Certified correlations of the spin-1 Heisenberg cross-coupled ladder

Each cell n ∈ ℤ has spins aₙ and bₙ of length 1 (ħ = 1), and

H = Σₙ [aₙ·aₙ₊₁ + bₙ·bₙ₊₁ + aₙ·bₙ + 0.5 (aₙ·bₙ₊₁ + bₙ·aₙ₊₁)].

Bound the mean of O = bₙ·aₙ₊₂, averaged over n, in every ground state, and then other correlations.

Bounds are rounded outwards (lower ones down, upper ones up). Widths come from the printed bounds.

The spectrum of O runs from −2 to 1. A matrix-product state of bond dimension χ = 48 has energy at most U = −2.895 per cell. A ground state of H is a trial state for H + tΣₙO, so if that operator's energy is at least L(t), then t⟨O⟩ ≥ L(t) − U.

For t = 2, that operator is the sum of the translates of

K = 0.15 a₁·a₂ + 0.85 a₂·a₃ + b₁·b₂ + 0.95 a₁·b₁ + 0.05 a₂·b₂ + 0.5 a₁·b₂ + b₁·a₂ − 0.5 b₂·a₃ + 2 b₁·a₃.

The lowest sectors of K begin at −5.733 for total spin 0, −5.812 for 1 and −5.754 for 2. So ⟨O⟩ ≥ (−5.812 + 2.895)/2 ≥ −1.459.

Averaged over translations, any state's density matrix on the consecutive sites a₁, b₁, a₂, b₂, a₃, b₃, a₄ (written a₁…a₄) has equal marginals on its first and last five spins. Minimizing the energy over all such matrices, at round values of t picked with hindsight from the optimization below, gives:

t | L(t) | ⟨O⟩
−1 | −3.832 | ≤ 0.937
−0.5 | −3.359 | ≤ 0.928
−0.2 | −3.0962 | ≤ 1.006
0.2 | −3.1602 | ≥ −1.326
0.5 | −3.430 | ≥ −1.070
1 | −4.001 | ≥ −1.106

With t optimized for each side, and shown rounded, the interval closes as follows. Each row rests on separate certificates, which are not printed. At infinite t, H drops out, which leaves a bound on O alone, such as an end of its spectrum. Widths are fractions of the operator's spectral range.

best cluster tried of each length, by L(0) | L(0) | best t (lower, upper) | ⟨O⟩ | width | time
a₁…a₃ | −3.50001 | 1.89, −∞ | −1.452 to 1 | 82% | 0.2 s
a₁…b₃ | −3.051 | 2.44, −0.52 | −1.444 to 0.939 | 79% | 0.4 s
a₁…a₄ | −3.048 | 0.592, −0.493 | −1.065 to 0.927 | 66% | 1 s

Without any U, a₁…a₄ allows −2 to 1; with U = −1.99999 (χ = 1), −1.668 to 1; with U = −2.503 (χ = 2), −1.441 to 1; with U = −2.83 (χ = 4), −1.160 to 0.988; with U = −2.856 (χ = 8), −1.125 to 0.974.

The same method bounds other means. The last two columns, from the density matrix that gives L(0) and from the trial state, are uncertified.

operator | spectral range | proved on a₁…a₄ | width | at L(0) | trial state
aₙ·aₙ₊₁ | 3 | −1.501 to −1.085 | 14% | −1.446 | −1.282
aₙ·bₙ | 3 | −1.554 to 0.883 | 81% | −0.516 | −1.044
aₙ·bₙ₊₁ | 3 | −1.020 to 0.997 | 67% | 0.360 | 0.713
(aₙ·bₙ)² | 3 | 1 to 2.853 | 62% | 1.657 | 2.095
(bₙ·aₙ₊₁)² | 3 | 1 to 2.082 | 36% | 1.172 | 1.034
bₙ·aₙ₊₂ | 3 | −1.065 to 0.927 | 66% | −0.256 | −0.488
aₙ·aₙ₊₂ | 3 | 0.324 to 1 | 23% | 0.944 | 0.665
bₙ·aₙ₊₃ | 3 | −1.431 to 0.979 | 80% | 0.360 | 0.384

These averages over n have consequences. The spins aₙ and aₙ₊₁ are entangled for at least some n, as −1.085 < −1, the limit for separable states. The signs of ⟨aₙ·bₙ⟩, ⟨aₙ·bₙ₊₁⟩, ⟨bₙ·aₙ₊₂⟩ and ⟨bₙ·aₙ₊₃⟩ stay open.